Which operators carry a lower bound: one C–N σ bond and one N–N σ bond of the molecule FC(S)C1=NN1 with its C4–N5 bond stretched to 1.40 Å

The molecule C₂H₃FN₂S (SMILES FC(S)C1=NN1, with its heavy atoms numbered from the left), with its C4–N5 bond stretched from 1.25 to 1.40 Å. Bond lengths in Å: N5–N6 1.56. We keep 4 electrons in 4 localized RHF/6-31G orbitals, and freeze the other 50. Filled in the mean field: 1 = σ(C4–N5), 2 = σ(N5–N6). Empty: 3 = σ*(N5–N6), 4 = σ*(C4–N5).

Let a_p and b_p remove an up and a down electron from orbital p, and E_pq = a_p†a_q + b_p†b_q. Then H = Σ h_pq E_pq + ½ Σ (pq|rs) (E_pq E_rs − δ_qr E_ps) is defined by these rounded integrals, with h_pq = h_qp and (pq|rs) = (qp|rs) = (rs|pq). Any others are set to zero. That can drop small repulsion integrals, apart from their mean field, which we add to h. With that and the rounding, this H is only a model of the active space. Energies are in millihartree.
h11 = −2482, h22 = −2134, h33 = −1628, h44 = −1486, h12 = −255, h13 = −70, h14 = 139, h23 = −167, h24 = 37, h34 = 35
(11|11) = 724, (11|22) = 438, (11|33) = 477, (11|44) = 670, (22|22) = 605, (22|33) = 597, (22|44) = 445, (33|33) = 636, (33|44) = 493, (44|44) = 669
(12|12) = 20, (13|13) = 20, (14|14) = 175, (23|23) = 189, (24|24) = 15, (34|34) = 22
(11|12) = 24, (11|13) = 26, (11|14) = −20, (11|23) = 101, (11|34) = −20, (22|12) = 28, (22|13) = 19, (22|14) = −66, (22|23) = −19, (22|24) = −28, (22|34) = −11, (33|12) = 22, (33|13) = 17, (33|14) = −100, (33|23) = 24, (33|24) = −25, (33|34) = −14, (44|12) = 21, (44|13) = 22, (44|14) = −33, (44|23) = 110, (44|34) = −21
(12|13) = 17, (12|14) = 9, (12|23) = −6, (12|24) = −12, (12|34) = −16, (13|23) = 2, (13|24) = −14, (13|34) = −18, (14|23) = −75, (14|24) = 4, (14|34) = 9, (23|24) = 8, (23|34) = −18, (24|34) = 14

E₀ is the lowest energy of this finite-basis H for 4 electrons with total spin 0. ⟨H⟩ is linear in the moments γ_pq = ⟨E_pq⟩ and Γ(pq|rs) = ⟨E_pq E_rs⟩ − δ_qr γ_ps, the spin-free one- and two-electron reduced density matrices (RDMs). As H is real, we can take the state to be real, with γ_pq = γ_qp and Γ(pq|rs) = Γ(rs|pq) = Γ(qp|sr). Minimizing ⟨H⟩ over all values of the moments that meet a chosen set of necessary conditions is a semidefinite program, and gives a lower bound (the variational 2-RDM method, or bootstrap).

Our operators are the excitations E_pq, the triplet excitations M_pq = √6 b_p†a_q, the singlet pairs S_pq = b_q a_p + b_p a_q, the triplet pairs T_pq = √6 a_q a_p, the hole pairs S† and T†, and c_p = √2 a_p and c†. The square roots only clear fractions. Averaging a state over all directions of its spin leaves γ and Γ unchanged, so we always do so, for trial states too. Then γ and Γ determine the averages of our operators' products, through ⟨a_p†a_q⟩ = γ_pq/2, ⟨a_p†b_r†b_s a_q⟩ = [2Γ(pq|rs) + Γ(ps|rq)]/6 and ⟨a_p†a_r†a_s a_q⟩ = [Γ(pq|rs) − Γ(ps|rq)]/6, and the same with a and b exchanged.

The N-representability conditions that we impose are:
- Sum rules, two for the number of electrons and one for the total spin: Σ γ_pp = 4, Σ_r Γ(pq|rr) = 3γ_pq and Σ_r Γ(pr|rq) = 0.
- The square O†O has ⟨O†O⟩ ≥ 0 for every real combination O of the operators in a chosen basis, so that their moment matrix ⟨A†B⟩ is positive semidefinite. It has a block for each type of operator, and the constant 1 counts as type E. Complete blocks give the P (S, T), Q (S†, T†) and G (E, M) conditions.

For a cubic operator O, the three-body terms cancel in the anticommutator {O†, O} = O†O + OO†, which we take as its square. So ⟨{O†, O}⟩ ≥ 0 is one more condition on the same moments (Erdahl). Cubic operators in the basis get blocks of their own, with entries ⟨{A†, B}⟩. The blocks Ec and Ma hold the products E_pq c_r (spin 1/2) and M_pq a_r (spin 3/2), and if complete they give the T2 condition. Sc and Ta hold S_pq c_r (spin 1/2) and T_pq a_r (spin 3/2), and give T1. Not all are independent, as S_pq c_r + S_qr c_p + S_rp c_q = 0.

This H is small enough to diagonalize, so we do that first. To make a trial state, we take the main kets of the exact lowest state, and optimize and round their amplitudes. This trial state, which we don't normalize, gives an upper bound. In its kets, pq creates the singlet pair a_p†b_q† + a_q†b_p†, and pp creates a_p†b_p†.
ψ = 1000|11 22⟩ − 155|11 33⟩ − 86|22 44⟩ − 22|12 33⟩ + 20|14 23⟩ − 17|12 34⟩ + 16|33 44⟩ − 14|11 34⟩ − 13|22 33⟩ + 10|11 23⟩ − 8|11 44⟩ − 7|12 44⟩ − 5|22 34⟩ − 4|14 33⟩ + 3|13 22⟩
Its energy is U ≈ −6244.313, and its correlation energy, counted from its first ket, is 53. The orbitals hold 1.98, 1.95, 0.05 and 0.02 electrons. By the gap we mean U minus the lower bound, and by a gain or loss a rise or fall of the lower bound. We also use E₀ to judge our progress and decide when to stop.

With every linear and quadratic operator in the basis the gap is 1.651, and we keep those throughout. We start with all 116 cubic operators as well. The bound is then −6244.347, and the gap is 0.034. The question is which of our operators the bound needs, if we let the gap grow to a limit of about 0.92. Choices are made before rounding, and ties or very near ties are broken arbitrarily. Gains, losses and computed bounds follow from the rounded gaps, so a very small gain or loss shows as zero. Moments, matrix entries, weights and other diagnostics are each rounded from unrounded values, so they can disagree in the last digits, or show as zero when small. Numbers are computed in floating point unless they are called proved. Proved bounds are rounded outwards, and the windows between them come from the printed numbers, as do percentages. By the minimizer we mean the optimal moments, taken near their analytic centre if they aren't unique.

block | operators | gap without it | gap with no other cubic block
Ec | 64 | 0.177 | 0.037
Ma | 24 | 0.034 | 0.177
Sc | 24 | 0.034 | 0.177
Ta | 4 | 0.034 | 1.651

To make the search smaller, we first try removing each whole block, largest first, and do so unless the total loss would be too great. That removes blocks Ec, Sc and Ta, which leaves a gap of 0.177. We then try removing each operator in turn, and drop M11a2, M12a3, M32a3, M33a4, M41a4 and M43a4, which add little. That leaves a gap of 0.179. From here we remove one operator at a time. Removing an operator is like adding an infinite ε to its diagonal entry in the moment matrix. As ε grows, the bound falls at the rate Z, the operator's diagonal entry in the certificate's Gram matrix. But Z shrinks as other operators take over, at first over the range r = −Z/(dZ/dε). So Zr is a rough guide to the loss. It is usually too low, and far too low if the others can't take over fully. One extra solve gives Z and r for every operator, from the interior-point solver's Hessian on the central path at a barrier weight of gap/200. The first time, we try every removal by solving again. After that we try the four with the least Zr, five at random, and those that lost least when last tried. We take the one that loses least, and the tables show it with a random sample of the others that we tried.

With 18 operators left, the gap is 0.179. We try 18 removals, and show 7.
operator | Z | r | Zr | loss
M11a3 | 137 | 0.00022 | 0.030 | 0.033
M11a4 | 141 | 0.00031 | 0.044 | 0.048
M22a3 | 47 | 0.000054 | 0.003 | 0.005
M31a2 | 0.060 | 0.044 | 0.003 | 0.005
M31a3 | 85 | 0.00012 | 0.010 | 0.019
M41a3 | 1.8 | 0.0016 | 0.003 | 0.013
M42a4 | 33 | 0.000080 | 0.003 | 0.006
We remove M31a2, which takes two electrons from σ(C4–N5) and σ(N5–N6) and puts one into σ*(N5–N6).

With 17 operators left, the gap is 0.184. We try 7 removals.
operator | Z | r | Zr | loss
M13a4 | 0.088 | 0.36 | 0.032 | 0.025
M22a3 | 43 | 0.00011 | 0.005 | 0.011
M23a4 | 0.10 | 0.16 | 0.016 | 0.098
M32a4 | 3.8 | 0.0011 | 0.004 | 0.026
M41a3 | 2.0 | 0.0022 | 0.004 | 0.024
M42a3 | 52 | 0.00010 | 0.005 | 0.009
M42a4 | 40 | 0.000089 | 0.004 | 0.006
We remove M42a4, which takes two electrons from σ(N5–N6) and σ*(C4–N5) and puts one into σ*(C4–N5). That makes M21a3 matter more: its loss rises from 0.063 to 0.111.

With 16 operators left, the gap is 0.190. We try 12 removals, and show 8.
operator | Z | r | Zr | loss
M12a4 | 3.4 | 0.013 | 0.044 | 0.048
M13a4 | 0.052 | 0.56 | 0.029 | 0.047
M21a2 | 150 | 0.00026 | 0.039 | 0.036
M22a3 | 55 | 0.000094 | 0.005 | 0.011
M31a3 | 99 | 0.00022 | 0.022 | 0.054
M31a4 | 52 | 0.000092 | 0.005 | 0.029
M32a4 | 6.0 | 0.0016 | 0.010 | 0.063
M41a2 | 0.088 | 0.59 | 0.052 | 0.029
We remove M22a3, which takes two electrons from σ(N5–N6) and σ*(N5–N6) and puts one into σ(N5–N6). That makes M23a4 matter more: its loss rises from 0.124 to 0.177.

With 15 operators left, the gap is 0.201. We try 12 removals, and show 9.
operator | Z | r | Zr | loss
M11a3 | 94 | 0.00088 | 0.083 | 0.051
M13a4 | 0.049 | 0.48 | 0.024 | 0.076
M21a2 | 162 | 0.00059 | 0.10 | 0.142
M21a3 | 14 | 0.013 | 0.18 | 0.153
M23a4 | 0.19 | 0.41 | 0.078 | 0.177
M32a4 | 7.6 | 0.0026 | 0.020 | 0.096
M41a2 | 0.066 | 0.54 | 0.036 | 0.035
M41a3 | 2.0 | 0.0084 | 0.017 | 0.078
M42a3 | 51 | 0.00015 | 0.008 | 0.017
We remove M42a3, which takes two electrons from σ(N5–N6) and σ*(N5–N6) and puts one into σ*(C4–N5).
The new minimizer has Γ(11|33) = 0.1009 (0.0997 in ψ). For A = M21a2, B = M31a3 and C = M42a3,
⟨{A†, A}⟩ = 3γ22 − Γ(11|22) − 2Γ(12|21) − 3Γ(22|22) = 0.00557
⟨{A†, B}⟩ = −Γ(22|33) − 2Γ(23|32) = −0.00951, ⟨{B†, B}⟩ = 3γ33 − Γ(11|33) − 2Γ(13|31) − 3Γ(33|33) = 0.01814
⟨{A†, C}⟩ = Γ(12|43) + 2Γ(13|42) = 0.00200, ⟨{B†, C}⟩ = −2Γ(12|43) − Γ(13|42) = −0.00632, ⟨{C†, C}⟩ = 3γ44 + Γ(22|33) − 2Γ(22|44) − Γ(23|32) − Γ(24|42) − 2Γ(33|44) − Γ(34|43) = 0.00433
So O = A + 0.7B + 0.6C has ⟨{O†, O}⟩ = −0.00021, against 0.00017 in ψ.

With 14 operators left, the gap is 0.218. We try 11 removals, and show 7.
operator | Z | r | Zr | loss
M13a4 | 0.030 | 2.3 | 0.069 | 0.094
M21a3 | 15 | 0.018 | 0.27 | 0.153
M21a4 | 37 | 0.00043 | 0.016 | 0.075
M22a4 | 191 | 0.0030 | 0.57 | 0.206
M23a4 | 0.23 | 0.69 | 0.16 | 0.232
M32a4 | 6.8 | 0.0033 | 0.022 | 0.113
M41a2 | 0.072 | 0.69 | 0.050 | 0.040
We remove M41a2, which takes two electrons from σ(C4–N5) and σ(N5–N6) and puts one into σ*(C4–N5). That makes M32a4 matter more: its loss rises from 0.113 to 0.414.
The new minimizer has Γ(12|34) = 0.0264 (0.0259 in ψ; coefficient −32 in ⟨H⟩, counting every term with this moment) and Γ(11|33) = 0.1010 (0.0997 in ψ). For A = M11a4, B = M11a3, C = M21a3 and D = M41a2,
⟨{A†, A}⟩ = 3γ11 − 3Γ(11|11) − Γ(11|44) − 2Γ(14|41) = 0.00624
⟨{A†, B}⟩ = −Γ(11|34) − 2Γ(13|41) = −0.00190, ⟨{B†, B}⟩ = 3γ11 − 3Γ(11|11) − Γ(11|33) − 2Γ(13|31) = 0.0195
⟨{A†, C}⟩ = −2Γ(12|34) − Γ(14|32) = −0.02533, ⟨{B†, C}⟩ = 3γ12 − 3Γ(11|12) − 2Γ(12|33) − Γ(13|32) = −0.0180, ⟨{C†, C}⟩ = 3γ22 − 2Γ(11|22) + Γ(11|33) − Γ(12|21) − Γ(13|31) − 2Γ(22|33) − Γ(23|32) = 0.1857
⟨{A†, D}⟩ = −3Γ(14|24) = −0.0402, ⟨{B†, D}⟩ = −Γ(13|24) − 2Γ(14|23) = −0.222, ⟨{C†, D}⟩ = −3Γ(23|24) = 0.080, ⟨{D†, D}⟩ = 3γ44 + Γ(11|22) − 2Γ(11|44) − Γ(12|21) − Γ(14|41) − 2Γ(22|44) − Γ(24|42) = 5.78
So O = A + 0.5B + 0.18C + 0.025D has ⟨{O†, O}⟩ = −0.00035, against 0.00018 in ψ.

With 13 operators left, the gap is 0.258. We try 9 removals, and show 7.
operator | Z | r | Zr | loss
M11a3 | 30 | 0.0023 | 0.069 | 0.087
M12a4 | 3.0 | 0.017 | 0.051 | 0.093
M13a4 | 0.033 | 3.0 | 0.10 | 0.146
M21a3 | 6.3 | 0.019 | 0.12 | 0.153
M21a4 | 32 | 0.00044 | 0.014 | 0.089
M23a4 | 0.31 | 0.79 | 0.24 | 0.371
M31a4 | 159 | 0.0020 | 0.32 | 0.194
We remove M11a3, which takes two electrons from σ(C4–N5) and σ*(N5–N6) and puts one into σ(C4–N5).
The new minimizer has Γ(22|44) = 0.0336 (0.0328 in ψ). For A = M21a4, B = M11a3, C = M11a4 and D = M12a4,
⟨{A†, A}⟩ = 3γ22 − 2Γ(11|22) + Γ(11|44) − Γ(12|21) − Γ(14|41) − 2Γ(22|44) − Γ(24|42) = 0.00229
⟨{A†, B}⟩ = −2Γ(12|43) − Γ(13|42) = −0.00682, ⟨{B†, B}⟩ = 3γ11 − 3Γ(11|11) − Γ(11|33) − 2Γ(13|31) = 0.01959
⟨{A†, C}⟩ = 3γ12 − 3Γ(11|12) − 2Γ(12|44) − Γ(14|42) = 0.00060, ⟨{B†, C}⟩ = −Γ(11|34) − 2Γ(13|41) = −0.0017, ⟨{C†, C}⟩ = 3γ11 − 3Γ(11|11) − Γ(11|44) − 2Γ(14|41) = 0.0059
⟨{A†, D}⟩ = −3Γ(12|12) = −0.0164, ⟨{B†, D}⟩ = Γ(12|34) − Γ(14|32) = 0.0543, ⟨{C†, D}⟩ = −3Γ(11|12) + Γ(12|44) − Γ(14|42) = −0.0166, ⟨{D†, D}⟩ = 3γ11 − 2Γ(11|22) − 2Γ(11|44) − Γ(12|21) − Γ(14|41) + Γ(22|44) − Γ(24|42) = 0.186
So O = A + 0.7B − 0.3C − 0.15D has ⟨{O†, O}⟩ = −0.00057, against 0.00042 in ψ.

With 12 operators left, the gap is 0.345. We try 8 removals.
operator | Z | r | Zr | loss
M12a4 | 0.56 | 0.059 | 0.033 | 0.059
M13a4 | 0.030 | 2.9 | 0.087 | 0.128
M21a2 | 111 | 0.0012 | 0.13 | 0.194
M21a3 | 5.9 | 0.025 | 0.15 | 0.151
M21a4 | 63 | 0.0010 | 0.063 | 0.134
M31a3 | 220 | 0.0032 | 0.70 | 0.518
M31a4 | 151 | 0.0016 | 0.24 | 0.203
M32a4 | 24 | 0.021 | 0.50 | 0.428
We remove M12a4, which takes two electrons from σ(N5–N6) and σ*(C4–N5) and puts one into σ(C4–N5). That makes M22a4 matter more: its loss rises from 0.261 to 0.366.
The new minimizer has Γ(11|24) = −0.028 (0.000 in ψ; coefficient 0 in ⟨H⟩) and Γ(12|41) = 0.013 (0.000 in ψ; coefficient 18 in ⟨H⟩). For A = M21a4, B = M21a2, C = M12a4 and D = M32a4,
⟨{A†, A}⟩ = 3γ22 − 2Γ(11|22) + Γ(11|44) − Γ(12|21) − Γ(14|41) − 2Γ(22|44) − Γ(24|42) = 0.00228
⟨{A†, B}⟩ = Γ(11|24) − Γ(12|41) − 3Γ(22|24) = −0.00102, ⟨{B†, B}⟩ = 3γ22 − Γ(11|22) − 2Γ(12|21) − 3Γ(22|22) = 0.0064
⟨{A†, C}⟩ = −3Γ(12|12) = −0.0176, ⟨{B†, C}⟩ = 3Γ(12|14) = −0.0030, ⟨{C†, C}⟩ = 3γ11 − 2Γ(11|22) − 2Γ(11|44) − Γ(12|21) − Γ(14|41) + Γ(22|44) − Γ(24|42) = 0.186
⟨{A†, D}⟩ = −3Γ(12|32) = −0.0025, ⟨{B†, D}⟩ = Γ(12|34) + 2Γ(14|32) = −0.0295, ⟨{C†, D}⟩ = 3γ13 − Γ(12|23) − 2Γ(13|22) − 2Γ(13|44) − Γ(14|43) = 0.001, ⟨{D†, D}⟩ = 3γ33 − 2Γ(22|33) + Γ(22|44) − Γ(23|32) − Γ(24|42) − 2Γ(33|44) − Γ(34|43) = 0.187
So O = A + 0.7B + 0.1C + 0.1D has ⟨{O†, O}⟩ = −0.00083, against 0.00062 in ψ.

With 11 operators left, the gap is 0.404. We try 7 removals.
operator | Z | r | Zr | loss
M11a4 | 193 | 0.0045 | 0.87 | 0.328
M13a4 | 0.030 | 3.4 | 0.10 | 0.148
M21a2 | 76 | 0.0018 | 0.14 | 0.249
M21a3 | 6.1 | 0.032 | 0.20 | 0.182
M21a4 | 35 | 0.0019 | 0.067 | 0.105
M32a4 | 23 | 0.024 | 0.55 | 0.625
M41a3 | 1.6 | 0.13 | 0.21 | 0.300
We remove M21a4, which takes two electrons from σ(C4–N5) and σ*(C4–N5) and puts one into σ(N5–N6).
The new minimizer has γ23 = 0.0182 (0.0160 in ψ; coefficient −334 in ⟨H⟩) and Γ(12|31) = −0.0188 (−0.0165 in ψ; coefficient 34 in ⟨H⟩). For A = M21a4, B = M22a4, C = M31a4 and D = M21a3,
⟨{A†, A}⟩ = 3γ22 − 2Γ(11|22) + Γ(11|44) − Γ(12|21) − Γ(14|41) − 2Γ(22|44) − Γ(24|42) = 0.0020
⟨{A†, B}⟩ = −3Γ(12|22) + Γ(12|44) − Γ(14|42) = 0.0001, ⟨{B†, B}⟩ = 3γ22 − 3Γ(22|22) − Γ(22|44) − 2Γ(24|42) = 0.0204
⟨{A†, C}⟩ = 3γ23 − 2Γ(11|23) − Γ(12|31) − 2Γ(23|44) − Γ(24|43) = 0.0012, ⟨{B†, C}⟩ = −2Γ(12|23) − Γ(13|22) = 0.0006, ⟨{C†, C}⟩ = 3γ33 − 2Γ(11|33) + Γ(11|44) − Γ(13|31) − Γ(14|41) − 2Γ(33|44) − Γ(34|43) = 0.0049
⟨{A†, D}⟩ = Γ(11|34) − Γ(13|41) − 2Γ(22|34) − Γ(23|42) = 0.0102, ⟨{B†, D}⟩ = Γ(12|34) − Γ(14|32) = 0.0545, ⟨{C†, D}⟩ = −3Γ(23|43) = −0.0046, ⟨{D†, D}⟩ = 3γ22 − 2Γ(11|22) + Γ(11|33) − Γ(12|21) − Γ(13|31) − 2Γ(22|33) − Γ(23|32) = 0.184
So O = A + 0.7B − 0.5C − 0.3D has ⟨{O†, O}⟩ = −0.0021, against 0.0013 in ψ.

With 10 operators left, the gap is 0.509. We try 8 removals, and show 6.
operator | Z | r | Zr | loss
M13a4 | 0.032 | 3.7 | 0.12 | 0.178
M21a2 | 60 | 0.0024 | 0.14 | 0.195
M21a3 | 2.3 | 0.028 | 0.064 | 0.105
M23a4 | 0.36 | 0.94 | 0.34 | 0.500
M31a3 | 217 | 0.010 | 2.2 | 0.782
M32a4 | 26 | 0.029 | 0.75 | 0.762
We remove M21a3, which takes two electrons from σ(C4–N5) and σ*(N5–N6) and puts one into σ(N5–N6). That makes M11a4 matter more: its loss rises from 0.264 to 0.371.
The new minimizer has this moment matrix. For A = M11a4, B = M22a4, C = M21a3 and D = M23a4,
⟨{A†, A}⟩ = 3γ11 − 3Γ(11|11) − Γ(11|44) − 2Γ(14|41) = 0.00552
⟨{A†, B}⟩ = −Γ(11|22) − 2Γ(12|21) = −0.01020, ⟨{B†, B}⟩ = 3γ22 − 3Γ(22|22) − Γ(22|44) − 2Γ(24|42) = 0.02042
⟨{A†, C}⟩ = −2Γ(12|34) − Γ(14|32) = −0.0231, ⟨{B†, C}⟩ = Γ(12|34) − Γ(14|32) = 0.0543, ⟨{C†, C}⟩ = 3γ22 − 2Γ(11|22) + Γ(11|33) − Γ(12|21) − Γ(13|31) − 2Γ(22|33) − Γ(23|32) = 0.185
⟨{A†, D}⟩ = −Γ(11|23) − 2Γ(12|31) = 0.000, ⟨{B†, D}⟩ = −3Γ(22|23) + Γ(23|44) − Γ(24|43) = −0.078, ⟨{C†, D}⟩ = Γ(12|24) + Γ(13|34) + 2Γ(14|22) − Γ(14|33) = 0.01, ⟨{D†, D}⟩ = 3γ22 − 2Γ(22|33) − 2Γ(22|44) − Γ(23|32) − Γ(24|42) + Γ(33|44) − Γ(34|43) = 5.78
So O = A + 0.9B − 0.14C + 0.01D has ⟨{O†, O}⟩ = −0.00074, against 0.00043 in ψ.

With 9 operators left, the gap is 0.614. We try 6 removals, and show 5.
operator | Z | r | Zr | loss
M13a4 | 0.032 | 3.7 | 0.12 | 0.182
M21a2 | 59 | 0.0035 | 0.21 | 0.219
M22a4 | 54 | 0.013 | 0.70 | 0.412
M23a4 | 0.35 | 0.91 | 0.32 | 0.425
M32a4 | 25 | 0.028 | 0.70 | 0.777
We remove M13a4, which takes two electrons from σ*(N5–N6) and σ*(C4–N5) and puts one into σ(C4–N5).
The new minimizer has Γ(11|33) = 0.1013 (0.0997 in ψ) and Γ(33|44) = 0.0069 (0.0054 in ψ). For A = M31a4, B = M31a3, C = M23a4 and D = M13a4,
⟨{A†, A}⟩ = 3γ33 − 2Γ(11|33) + Γ(11|44) − Γ(13|31) − Γ(14|41) − 2Γ(33|44) − Γ(34|43) = 0.00472
⟨{A†, B}⟩ = Γ(11|34) − Γ(13|41) − 3Γ(33|34) = −0.0036, ⟨{B†, B}⟩ = 3γ33 − Γ(11|33) − 2Γ(13|31) − 3Γ(33|33) = 0.018
⟨{A†, C}⟩ = −3Γ(13|23) = −0.129, ⟨{B†, C}⟩ = Γ(13|24) + 2Γ(14|23) = 0.223, ⟨{C†, C}⟩ = 3γ22 − 2Γ(22|33) − 2Γ(22|44) − Γ(23|32) − Γ(24|42) + Γ(33|44) − Γ(34|43) = 5.78
⟨{A†, D}⟩ = −3Γ(13|13) = 0.119, ⟨{B†, D}⟩ = 3Γ(13|14) = −0.04, ⟨{C†, D}⟩ = 3γ12 − 2Γ(12|33) − 2Γ(12|44) − Γ(13|32) − Γ(14|42) = 0.00, ⟨{D†, D}⟩ = 3γ11 − 2Γ(11|33) − 2Γ(11|44) − Γ(13|31) − Γ(14|41) + Γ(33|44) − Γ(34|43) = 5.78
So O = A − 0.2B + 0.03C − 0.02D has ⟨{O†, O}⟩ = −0.0011, against 0.00037 in ψ.

With 8 operators left, the gap is 0.796. We try 8 removals, and show 7.
operator | Z | r | Zr | loss
M11a4 | 146 | 0.0050 | 0.73 | 0.286
M21a2 | 62 | 0.0019 | 0.12 | 0.121
M22a4 | 48 | 0.0094 | 0.45 | 0.318
M23a4 | 0.25 | 0.87 | 0.22 | 0.383
M31a4 | 89 | 0.0025 | 0.22 | 0.208
M32a4 | 26 | 0.030 | 0.78 | 0.703
M41a3 | 1.8 | 0.17 | 0.31 | 0.381
We remove M21a2, which takes two electrons from σ(C4–N5) and σ(N5–N6) and puts one into σ(N5–N6).
The new minimizer has Γ(33|33) = 0.0512 (0.0490 in ψ). For A = M21a2 and B = M31a3,
⟨{A†, A}⟩ = 3γ22 − Γ(11|22) − 2Γ(12|21) − 3Γ(22|22) = 0.0054
⟨{A†, B}⟩ = −Γ(22|33) − 2Γ(23|32) = −0.01083, ⟨{B†, B}⟩ = 3γ33 − Γ(11|33) − 2Γ(13|31) − 3Γ(33|33) = 0.0188
So O = A + 0.6B has ⟨{O†, O}⟩ = −0.00083, against 0.00061 in ψ.

Every removal that we try now would take the gap past our limit, so we stop. A check of all the removals shows that the cheapest, of M31a4, would raise it to 1.107. We end with these 7 cubic operators, for which the bound is −6245.230 and the gap is 0.917:
Block Ma: M11a4, M22a4, M23a4, M31a3, M31a4, M32a4, M41a3

Losses don't add. Two operators that can stand in for each other lose more together than the sum, and two that need each other lose less. We try all 21 pairs that share an orbital or a block. These are the three that lose most relative to the sum, the two that lose least, and two more at random:
A | B | without A | without B | without both
M11a4 | M22a4 | 0.343 | 0.347 | 0.407
M11a4 | M23a4 | 0.343 | 0.362 | 0.626
M22a4 | M23a4 | 0.347 | 0.362 | 0.652
M22a4 | M31a4 | 0.347 | 0.190 | 0.411
M22a4 | M32a4 | 0.347 | 0.655 | 0.733
M31a3 | M32a4 | 0.662 | 0.655 | 0.665
M31a4 | M32a4 | 0.190 | 0.655 | 0.684

For comparison, a greedy search upwards from no cubic operators picks these, with the gap after each: E21c3, E21c4, E24c1, E34c3 and E34c4 → 1.290; E12c4 → 1.170; E14c2 → 1.052.

The dual solution is a certificate: it writes ⟨H⟩ as the bound plus nonnegative terms, such as weighted squares. A term's slack is its value in ψ, so the slacks add up to the gap and show where the bound, or ψ, falls short. In a tight certificate, an operator's square can therefore have a large weight only if the operator nearly annihilates ψ. A certificate's split into squares isn't unique, so squares that we quote in different places can come from different splits.

The sum-of-squares certificate for the conditions that we chose, rounded to rational numbers and verified in exact arithmetic, proves E₀ ≥ −6245.230. These are some of its main squares:
weight | operator | slack
521 | E14 − 0.29 E23 + 0.1 E41 − 0.1 E32 + … | 0.17
161 | E22 + 0.94 E33 − 0.4 E23 − 2 + … | 0.16
87 | M23 + 0.32 M13 − 0.29 M14 + 0.28 M22 + … | 0.06
155 | M11a4 + 0.54 M22a4 + 0.07 M31a4 − 0.06 M32a4 + … | 0.15
125 | M31a3 − 0.45 M32a4 + 0.21 M31a4 − 0.13 M22a4 + … | 0.03
89 | M31a4 + 0.09 M41a3 + 0.05 M22a4 + … | 0.05
The sum E22 + E33 counts the electrons in σ(N5–N6) and σ*(N5–N6) together, and that number fluctuates much less than its parts: its variance is 0.0024 in ψ, against 0.10 for E22 alone.
Since M23 puts an electron into the nearly full σ(N5–N6), it nearly annihilates ψ, and its square averages to only 0.15 there.
Since M31a4 takes an electron from the nearly empty σ*(C4–N5), and its adjoint puts an electron into the nearly full σ(C4–N5), both nearly annihilate ψ, and its square averages to only 0.0044 there.

With the trial state, we have proved −6245.230 ≤ E₀ ≤ −6244.312, a window of 0.918, or 1.7% of ψ's correlation energy. Our earlier diagonalization gave E₀ ≈ −6244.339, so the lower bound is off by 0.891 and the upper by 0.027.